Sum-rule bounds on the π polarizability of CH₂CHCHCHCHCHNH

C₆H₈N is the planar all-trans zigzag CH₂–CH–CH–CH–CH–CH–NH, numbered 1 to 7 in that order. Its chain bonds lie in the yz plane at ±30° to +y, with the even atoms towards +z, and all its angles are 120°, with the zigzag continued by the H on N7. It has C1–C2 = 1.37, C2–C3 = 1.43, C3–C4 = 1.40, C4–C5 = 1.39, C5–C6 = 1.44, C6–N7 = 1.29, C–H = 1.09 and N–H = 1.01 Å. Ĥ is the Coulomb Hamiltonian of 7 π electrons (44 more are frozen) in 7 orbitals: π₁² π₂² π₃² π₄¹ of Hartree–Fock (ROHF) in cc-pVDZ, and the 3 virtual π combinations closest to the STO-3G space. Its rounded integrals define a finite-basis problem, not the continuum one. Energies are in Eh, with totals counted from E(ROHF) = −286.245 Eh. The spin-averaged Fock levels are π₁ −0.483 (24% on C6), π₂ −0.432 (26% on C2), π₃ −0.350 (25% on C4), π₄ −0.111 (48% on C3), π₅ 0.211 (26% on C4), π₆ 0.326 (28% on C2) and π₇ 0.406 (25% on C4). Percentages are uncertified weights of orbitals on atoms and, below, of vectors in excitations i → a of the ROHF determinant (only the largest are listed).

ψ is the lowest of 784 ²A″ states (in Cs). An excited state n, at ω above it, has strength s = |⟨n|Y|ψ⟩|², where Y sums the electrons' coordinates. Bound α_yy = 2Σs/ω, and likewise α_zz, in atomic units, from the sums m_k = Σsωᵏ, which are expectation values in ψ, and a sharp floor under ω. Bounds are rounded outwards. Widths are taken from the printed bounds; other table entries, intermediate steps and diagnostics use unrounded values.

Y takes ψ into 783 excited ²A″ states, as 41% π₃ → π₄, 34% π₄ → π₅ and 6.5% π₂ → π₅. The lowest (50% π₃ → π₄) has ω ≥ Δ = 0.110. Both ψ and Δ come from an untimed diagonalization, and are then verified. The sums are m₀ = 9.42586, m₁ = 2.86414, m₂ = 0.934117 and m₃ = 0.335400. Putting every ω at Δ gives Unsöld's α_yy ≤ 2m₀/Δ = 18.852/0.110 ≈ 172. The mean is a₁ = m₁/m₀ = 0.30386, so by convexity α_yy ≥ 18.852/0.30386 ≈ 62.0. With the variance b₁² = m₂/m₀ − a₁² ≈ 0.006771, the worst case is a 2×2 matrix with elements a₁, b₁ and a* that has one level at Δ. That needs a* = 0.110 + 0.006771/(0.30386 − 0.110) ≈ 0.1449, so α_yy ≤ 18.852/(0.30386 − 0.006771/0.1449) ≈ 73.4. From m₃ the true element is a₂ ≈ 0.5040, and 18.852/(0.30386 − 0.006771/0.5040) ≈ 64.9 is a lower bound again. In general the sums through m_2k fix k Lanczos steps, and α_yy = 2m₀/(a₁ − b₁²/(a₂ − b₂²/…)). As the derivatives of 1/ω alternate in sign, this is too low when cut off after a_k (Gauss), and too high when closed by the a* that puts a pole at Δ (Radau):
k | a_k | b_k | a* | α_yy ≥ | ≤ | width/middle
1 | 0.3039 | 0.08229 | 0.1449 | 62.0 | 73.4 | 17%
2 | 0.5040 | 0.2740 | 0.3190 | 64.9 | 67.7 | 4.2%
3 | 0.6617 | 0.4333 | 0.6578 | 65.7 | 67.0 | 2.0%
4 | 0.8630 | 0.4330 | 1.024 | 66.46 | 66.86 | 0.60%
5 | 1.234 | 0.4676 | 1.150 | 66.759 | 66.845 | 0.13%
6 | 1.562 | 0.6937 | 1.279 | 66.817 | 66.842 | 0.037%
7 | 1.947 | 0.8544 | 1.202 | 66.8313 | 66.8399 | 0.013%

The 7 steps take 6 ms. At k = 2, Gauss puts the rounded strengths 8.353 at 0.274 and 1.073 at 0.533, and Radau 0.586 at 0.110, 8.589 at 0.305 and 0.251 at 0.712. The uncertified spectrum's main lines are 0.398 at 0.110 (50% π₃ → π₄), 7.71 at 0.289 (46% π₄ → π₅) and 0.418 at 0.314 (14% π₃² → π₄ π₅). Radau's pole at Δ gives 16% of its bound, and the real level 11% of α_yy. The upper side has 30% of the unrounded slack. The oscillator strengths sum to 2m₁ = 5.73, against 7 active electrons.

Z takes ψ into 783 excited ²A″ states, as 34% π₁ → π₇, 26% π₂ → π₆ and 20% π₃ → π₅. The lowest (50% π₃ → π₄) has ω ≥ Δ = 0.110. Here m₀ = 1.772, so α_zz ≤ 3.544/0.110 ≈ 32.3, and then:
k | a_k | b_k | a* | α_zz ≥ | ≤ | width/middle
1 | 0.5666 | 0.1020 | 0.1328 | 6.25 | 7.26 | 15%
2 | 0.5939 | 0.2200 | 0.2149 | 6.45 | 6.59 | 2.1%
3 | 0.9256 | 0.3954 | 0.3300 | 6.474 | 6.500 | 0.40%
4 | 1.009 | 0.5681 | 0.5853 | 6.4786 | 6.4879 | 0.14%

By each table's last row, the difference α_yy − α_zz lies in [60.3434, 60.3613], and its sign is settled at k = 1. At a frequency ν < 0.110, 2/ω becomes 1/(ω − ν) + 1/(ω + ν). At k = 7, the ν² coefficient of α_yy lies in [1269.6, 1276.4], and α_yy(ν) in:
ν | k = 1 | k = 2 | k = 7
0.033 | [62.7, 76.4] | [65.8, 69.4] | [68.285, 68.304]
0.066 | [65.1, 89.9] | [68.7, 76.5] | [73.91, 74.02]
0.099 | [69.4, 189.3] | [74.1, 119.8] | [101.8, 105.1]

Changing C6–N7 from 1.29 Å, with new orbitals:
C6–N7 | Δ | m₀ | a₁ | b₁ | α_yy at k = 1 | at k = 7
1.10 Å | 0.119 | 8.629 | 0.3323 | 0.107 | [51.9, 65.0] | [57.0097, 57.0153]
1.40 Å | 0.097 | 9.894 | 0.2895 | 0.0773 | [68.3, 81.5] | [73.943, 73.964]

So α_yy rises at each step from 1.10 Å to 1.40 Å.